A spin glass with local fields on the honeycomb lattice, repeating every 32 sites

The infinite honeycomb lattice consists of the integer points (x, y) with x − y not divisible by 3, with metric R² = x² + xy + y². Spins σ = ±1 have H = −Σ J σσ′ − Σ η σ, with bonds on the pairs at R² = 1. The couplings have periods (4,4) and (−4,8). A cell's sites are a (1,0), b (0,1), c (2,1), d (0,2), e (1,2), f (3,2), g (−1,3), h (1,3), i (2,3), j (4,3), k (−1,4), l (0,4), m (2,4), n (3,4), o (−2,5), p (0,5), q (1,5), r (3,5), s (−2,6), t (−1,6), u (1,6), v (2,6), w (−3,7), x (−1,7), y (0,7), z (2,7), A (−2,8), B (0,8), C (1,8), D (−1,9), F (1,9), G (0,10). Two letters name a bond, which may cross into the next cell. Unless listed, J = 1 and η = 0.

Sample 1: J = −1 on jG; η = −1 on h, y, C; η = 1 on o, u, D; η = −2 on l.
Sample 2: J = −1 on cA, dg, ko, st, vz; η = −1 on a, j, p, A; η = 1 on z, D; η = −2 on d, g, q; η = 2 on o.
Sample 3: J = −1 on fD, jw, tx, uy, BD, CF; η = −1 on a, e, g, n, r, F; η = 1 on h, A, G; η = −2 on m, v.
Sample 4: J = −1 on aw, cD, mn, uy; η = 1 on r, s; η = −2 on a, b, l, B; η = 2 on e, h, C.

Bound each sample's ground-state energy per cell, E₀, over all configurations of the infinite lattice.

Per cell, E = −S + 2W, where S is the sum of the strengths |J| and |η|, and W is that sum over the broken (positive) terms. A loop with a negative product of J, or a path [a…b] with a negative product of J and its two end fields, must break one of these terms. If such loops and paths are weighted so that those through each term add to at most its strength, their total weight is at most W. Those tried here repeat no letter, paths have at most 6 terms, and loops must close in the infinite lattice.

Sample 1 has S = 56. Its shortest candidate has 3 terms ([uy]), and the best weights give W ≥ 1. Breaking uy in every cell would pay for it, but gives [lko] no break. Allowing up to 4, 5, 6 terms (5, 11, 23 candidates) gives 3, 3, 4.
The certificate puts weight 1 on [uy], [lko], [CBD], jwsoFG. So E₀ ≥ −56 + 2·4 = −48.
Setting σ = −1 on the whole cell breaks jG, o, u, D (a single letter is a field), so W = 4 and E₀ = −48. The shortest loops and paths proved 25% of W.

Sample 2 has S = 62. Its shortest candidates have 3 terms ([dg], [gz]), and the best weights give W ≥ 2. Breaking dg, gz in every cell would pay for these, but gives [awso] no break. Allowing up to 5, 6 terms (11, 31 candidates) gives 5, 7.
The certificate puts weight 1 on [dg], [gz], [awso], [decA], [jGFo], uvzCBy, [qmifD]. So E₀ ≥ −62 + 2·7 = −48.
Setting σ = +1 only on o, s breaks cA, dg, oF, sw, vz, z, D, so W = 7 and E₀ = −48. The shortest loops and paths proved 29% of W.

Sample 3 has S = 61. Its shortest candidates have 3 terms ([FG], [aA], [eh]), and the best weights give W ≥ 3. Breaking aA, eh, FG in every cell would pay for these, but gives [ecA] no break. Allowing up to 4, 5, 6 terms (6, 16, 46 candidates) gives 3, 5, 7.
The certificate puts weight 1/2 on [aA], [eh], [ecA], [him], [njG], [awjn], [gzCF], [mifG], awstxA, cAxyBD, cehifD, fDBCFG, jwsoFG, uvzCBy. So E₀ ≥ −61 + 2·7 = −47.
Setting σ = +1 only on f, j, x, y, B, C, G breaks fi, jn, xA, zC, FG, h, A, so W = 7 and E₀ = −47. The shortest loops and paths proved 43% of W.

Sample 4 has S = 64. Its shortest candidates have 3 terms ([BC], [br], [hl]), and the best weights give W ≥ 3. Breaking br, hl, BC in every cell would pay for these, but gives [bde] no break. Allowing up to 4, 5, 6 terms (6, 11, 36 candidates) gives 4, 6, 9.
The certificate puts weight 1 on [br], [hl], [BC], [bde], mnrvuq; 1/2 on [aAce], [lkos], awstxA, cAxyBD, cehifD, [hifDB], [lkgzC], [stxyB]. So E₀ ≥ −64 + 2·9 = −46.
Setting σ = −1 only on a, b, c, x, y, A, B breaks bd, br, ce, mn, tx, BC, BD, l, so W = 9 and E₀ = −46. The shortest loops and paths proved 33% of W.

All this took 0.3 s, with the cell's loops and paths already listed.